Certifying the spin gap of a 10-site piece of the triangular lattice in the Hubbard model

The sites, with one orbital each, lie on a triangular grid:

 1   2   3       4
       5   6   7   8
             9  10

The 15 nearest-neighbour bonds are 1–2–3, 5–6–7–8, 9–10, 2–5, 3–5, 3–6, 4–7, 4–8, 6–9, 7–9, 7–10 and 8–10. The Hamiltonian is H = −t Σ hᵢⱼ + U Σ nᵢ↑nᵢ↓, where hᵢⱼ = Σσ (c†ᵢσ cⱼσ + h.c.) hops along a bond. Here t = −1 and U = 6, so energies are in units of |t|.

For 10 electrons in this finite lattice model, E(S) is the lowest energy with total spin S. Which spin lies lowest, and by how much?

Bounds are rounded outwards (lower ones down, upper ones up). Gaps and ratios come from the rounded numbers.

The one-electron levels are −2.125, −1.586, −1.475, −1 (twice), −0.150, 0.481, 1, 2.481 and 3.374, so 10 free electrons close a shell below a gap of 0.850. The odd ring on sites 7, 9 and 10 puts the graph outside Lieb's theorem. The table has the first four of the six possible spins.

S | multiplets | free electrons | E(S) ≤ (Lanczos vector)
0 | 19,404 | −14.37 | −4.734
1 | 29,700 | −13.52 | −4.604
2 | 12,375 | −12.04 | −4.136
3 | 1,925 | −9.57 | −3.358

The trial states suggest Δ = E(1) − E(0) ≈ 0.130, but a positive lower bound on Δ needs a lower bound on E(1) above −4.734. We minimize ⟨H⟩ over moments for which ⟨A†B⟩ is a positive semidefinite matrix, and verify the dual solution in interval arithmetic. The sector enters as ⟨A†Z⟩ = 0 for Z = Σnᵢ − 10 and the total Sᶻ − S and S⁺, which annihilate a multiplet's top state. Moments are averaged over the symmetry (3↔5). Rung 0 draws A and B from 1, cᵢσ, nᵢ, nᵢ↑nᵢ↓, cᵢ↑cᵢ↓ and the spins Sᵢ, and each later rung adds a family, all together with adjoints, spin-rotated images and i ↔ j.

rung | added | moments | seconds | E(0) ≥ | E(1) ≥ | Δ ≥ | Δ ≤
0 | – | 276 and 505 | 0.2 | −13.703 | −13.279 | −8.545 | 9.099
1 | nᵢ↓cᵢ↑ on the 10 sites | 386 and 725 | 0.4 | −6.816 | −6.421 | −1.687 | 2.212
2 | Sᶻᵢcⱼ↑ + S⁻ᵢcⱼ↓ on the 15 bonds | 991 and 2018 | 4.1 | −5.358 | −5.218 | −0.484 | 0.754
3 | Sᶻᵢcₖ↑ + S⁻ᵢcₖ↓ on the 13 pairs i, k two bonds apart | 1806 and 3870 | 23 | −5.127 | −5.025 | −0.291 | 0.523
4 | Sᵢ×Sⱼ on the 15 bonds | 1877 and 4051 | 26 | −5.126 | −5.024 | −0.290 | 0.522

No rung proves Δ > 0: the last leaves 0.420 between the bounds on E(1), which is 3.2 times the expected gap. The differences of each rung's two lower bounds, 0.395, 0.140, 0.102 and 0.102 from rung 1 on, are only estimates. At rung 2, a rotation-invariant mixture with only ⟨S²⟩ ≥ 2 has 991 moments and gives E(1) ≥ −5.378, a loss of 0.160. Keeping Sᶻ = 1 but dropping the condition on S⁺ gives −5.231, a loss of 0.013.

Some uncertified moments at rung 4, beside the symmetry-averaged trial states', are:

moment | S = 0, optimum | S = 0, trial | S = 1, optimum | S = 1, trial
⟨Sᶻ₁⟩ | 0.000 | 0.000 | 0.252 | 0.318
⟨Sᶻ₂⟩ | 0.000 | 0.000 | −0.099 | −0.182
⟨Sᶻ₃⟩ | 0.000 | 0.000 | 0.248 | 0.341
⟨Sᶻ₄⟩ | 0.000 | 0.000 | 0.078 | −0.138
⟨Sᶻ₆⟩ | 0.000 | 0.000 | −0.046 | −0.178
⟨Sᶻ₇⟩ | 0.000 | 0.000 | 0.075 | 0.230
⟨Sᶻ₈⟩ | 0.000 | 0.000 | 0.099 | 0.216
⟨Sᶻ₉⟩ | 0.000 | 0.000 | 0.051 | 0.102
⟨h₁₂⟩ | −1.030 | −1.108 | −0.877 | −0.850
⟨h₂₃⟩ | −0.455 | −0.315 | −0.569 | −0.607
⟨h₃₅⟩ | −0.740 | −1.110 | −0.402 | −0.056
⟨h₃₆⟩ | −0.568 | −0.335 | −0.628 | −0.637
⟨h₄₇⟩ | −0.787 | −0.838 | −0.744 | −0.798
⟨h₄₈⟩ | −0.658 | −0.642 | −0.681 | −0.713
⟨h₆₇⟩ | −0.699 | −0.794 | −0.676 | −0.656
⟨h₆₉⟩ | −0.610 | −0.708 | −0.602 | −0.518
electrons per orbital at −1.586 | 1.611 | 1.524 | 1.615 | 1.584
electrons per orbital at −1.475 | 1.529 | 1.374 | 1.540 | 1.434
electrons per orbital at −1.000 | 1.436 | 1.556 | 1.322 | 1.240
electrons per orbital at −0.150 | 0.836 | 0.769 | 0.916 | 1.000

For other values of U the first rungs give these lower bounds on Δ.

U | E(0) ≤ | E(1) ≤ | difference | rung 1 | rung 2
−8 | −44.397 | −39.550 | 4.847 | 2.960 | 3.259
−2 | −20.275 | −19.006 | 1.269 | 0.737 | 0.870
1 | −11.913 | −11.297 | 0.616 | 0.406 | 0.529
2 | −9.792 | −9.363 | 0.429 | −0.213 | 0.182
4 | −6.598 | −6.380 | 0.218 | −1.278 | −0.345
8 | −3.685 | −3.607 | 0.078 | −1.685 | −0.423
16 | −1.939 | −1.916 | 0.023 | −1.194 | −0.205